Ground-state bootstrap of a circuit of six Josephson junctions on three islands

Superconducting islands 1, 2 and 3 and the ground, 0, are joined by the junctions 1–0, 1–2 (flux phase π), 1–3, 2–0, 2–3 and 3–0. A junction of the default area, 1, has capacitance C and Josephson energy 15, in units of e²/2C. A further capacitance 0.5C joins each of 1–0, 2–0 and 3–0. H = 4nᵀc⁻¹n + V, where c is the capacitance matrix in units of C, nⱼ = −i ∂/∂φⱼ counts Cooper pairs, with no cut-off, and
  V = −15 cos φ₁ − 15 cos φ₂ − 15 cos φ₃ − 15 cos(φ₁ − φ₃) + 15 cos(φ₁ − φ₂) − 15 cos(φ₂ − φ₃).
Bound the ground energy E₀ on both sides.

Bounds, including derived ones, are rounded outwards (lower ones down, upper ones up). Gaps and growth factors come from the printed numbers.

Here c = [3.5, −1, −1; −1, 3.5, −1; −1, −1, 3.5], so the charging energy is (40n₁² + 32n₁n₂ + 32n₁n₃ + 40n₂² + 32n₂n₃ + 40n₃²)/27. The ground state is invariant under (φ₁, φ₂, φ₃) → (−φ₁, −φ₂, −φ₃) and (φ₁, φ₂) → (φ₂, φ₁). For an angle θ, write i[H, θ] = 2κm with [θ, m] = i, and V′ = i[m, V]. The stationarity of m sin tθ is the recursion 2κt⟨m cos tθ m⟩ = ⟨V′ sin tθ⟩ − ½κt³⟨cos tθ⟩. For instance, at t = 1:
  θ = φ₁: κ = 40/27, m = n₁ + 0.4n₂ + 0.4n₃, V′ = 15 sin φ₁ + 6 sin φ₂ + 6 sin φ₃ + 9 sin(φ₁ − φ₃) − 9 sin(φ₁ − φ₂)
    ⟨m cos θ m⟩ = (405 − 40⟨cos φ₁⟩ − 243⟨cos φ₂⟩ + 243⟨cos φ₃⟩ − 405⟨cos 2φ₁⟩ − 162⟨cos(φ₁ + φ₂)⟩ − 162⟨cos(φ₁ + φ₃)⟩ + 162⟨cos(φ₁ − φ₃)⟩ + 162⟨cos(φ₁ − φ₂)⟩ − 243⟨cos(2φ₁ − φ₃)⟩ + 243⟨cos(2φ₁ − φ₂)⟩)/160
  θ = φ₁ − φ₃: κ = 16/9, m = 0.5n₁ − 0.5n₃, V′ = 7.5 sin φ₁ − 7.5 sin φ₃ + 15 sin(φ₁ − φ₃) − 7.5 sin(φ₁ − φ₂) + 7.5 sin(φ₂ − φ₃)
    ⟨m cos θ m⟩ = (270 + 135⟨cos φ₁⟩ + 135⟨cos φ₃⟩ − 32⟨cos(φ₁ − φ₃)⟩ + 135⟨cos(φ₁ − φ₂)⟩ − 135⟨cos(φ₂ − φ₃)⟩ − 135⟨cos(2φ₁ − φ₃)⟩ − 135⟨cos(φ₁ − 2φ₃)⟩ − 270⟨cos(2φ₁ − 2φ₃)⟩ + 135⟨cos(2φ₁ − φ₂ − φ₃)⟩ − 135⟨cos(φ₁ + φ₂ − 2φ₃)⟩)/128

For a real periodic F, H is the local energy ε = (H exp F)/exp F plus a positive form in the operators ∂ⱼ − ∂ⱼF. Take
  F = 1.7 cos φ₁ + 1.7 cos φ₂ + 1.7 cos φ₃ + 1.4 cos(φ₁ − φ₃) − cos(φ₁ − φ₂) + 1.4 cos(φ₂ − φ₃)
  ∂₁F = −1.7 sin φ₁ − 1.4 sin(φ₁ − φ₃) + sin(φ₁ − φ₂)
  ∂₂F = −1.7 sin φ₂ − sin(φ₁ − φ₂) − 1.4 sin(φ₂ − φ₃)
  ∂₃F = −1.7 sin φ₃ + 1.4 sin(φ₁ − φ₃) + 1.4 sin(φ₂ − φ₃)
  ε = (−7287 − 8833 cos φ₁ − 8833 cos φ₂ − 11281 cos φ₃ + 1445 cos 2φ₁ + 1156 cos(φ₁ + φ₂) + 1156 cos(φ₁ + φ₃) − 8761 cos(φ₁ − φ₃) + 6593 cos(φ₁ − φ₂) + 1445 cos 2φ₂ + 1156 cos(φ₂ + φ₃) − 8761 cos(φ₂ − φ₃) + 1445 cos 2φ₃ + 1428 cos(2φ₁ − φ₃) − 1020 cos(2φ₁ − φ₂) + 1428 cos(φ₁ − 2φ₃) − 1020 cos(φ₁ − 2φ₂) + 1428 cos(2φ₂ − φ₃) + 1428 cos(φ₂ − 2φ₃) + 1176 cos(2φ₁ − 2φ₃) − 840 cos(2φ₁ − φ₂ − φ₃) + 600 cos(2φ₁ − 2φ₂) + 1176 cos(φ₁ + φ₂ − 2φ₃) − 840 cos(φ₁ − 2φ₂ + φ₃) + 1176 cos(2φ₂ − 2φ₃))/675
A sum of squares proves ε ≥ −50.39, so E₀ ≥ −50.39.

At level L, an operator O combines products of up to L of V's exponentials, and of up to L − 1 with one nⱼ. Every state has ⟨O†O⟩ ≥ 0, and the ground state is stationary and has ⟨O†[H, O]⟩ ≥ 0 too. The least and greatest ⟨H⟩ that they allow bound E₀, by exactly checked semidefinite duals. The gap is from the lower bound to the best trial energy, relative to the zero-point energy, E₀ − min V ≈ 10.4.

L | operators | lower, from ⟨O†O⟩ alone | lower | upper | gap | seconds
1 | 16 | −50.32 | −50.18 | none | 0.051 | 0.09
2 | 94 | −49.6549 | −49.6480 | −48.69 | 1.6×10⁻⁴ | 4

Trial states give E₀ ≤ −47.87 (a product state) and E₀ ≤ −49.6463 (all |nⱼ| ≤ 9). With constraints left out at level 2:

restriction | lower | distance from the best trial energy grows by
⟨O†[H, O]⟩ ≥ 0 only at level 1, stationarity kept | −49.6544 | ×4.8
no product of two exponentials | −49.664 | ×10
no new operator uses φ₁ or φ₂ | −49.6509 | ×2.7
no new operator uses φ₁ − φ₃ or φ₂ − φ₃ | −49.6501 | ×2.2
no new operator uses φ₁ − φ₂ | −49.6508 | ×2.6

The constraints bound other means too. The last two columns are uncertified.

mean of | certified at level 2, with ⟨H⟩ ≤ the trial energy | an optimum of ⟨O†O⟩ ≥ 0 at level 1 | product state
cos φ₁ | [0.86290, 0.86313] | 0.84 | 0.89
cos(φ₁ − φ₂) | [0.70315, 0.70375] | 0.62 | 0.79
cos(φ₁ − φ₃) | [0.85570, 0.85593] | 0.84 | 0.83
n₁² | [1.0831, 1.0851] | 0.92 | 1.08
n₁n₂ | [0.32874, 0.32955] | 0.32 | 0 within 10⁻⁴
n₃² | [2.0735, 2.0747] | 1.90 | 1.81

The mean of 15 cos(φ₁ − φ₂) is provably positive, so that term is frustrated. O = −sin φ₁ + sin φ₂ − 0.6 sin(φ₁ − φ₃) − sin(φ₁ − φ₂) + 0.6 sin(φ₂ − φ₃) has zero mean, ⟨O[H, O]⟩ ≤ 8.26 and ⟨O²⟩ ≥ 3.147, so E₁ − E₀ ≤ 2.625 (diagonalization gives 2.550). With a flux phase of π on junction 2–3 instead, level 2 and a trial state put E₀ in [−49.3274, −49.3257], higher by at least 0.318.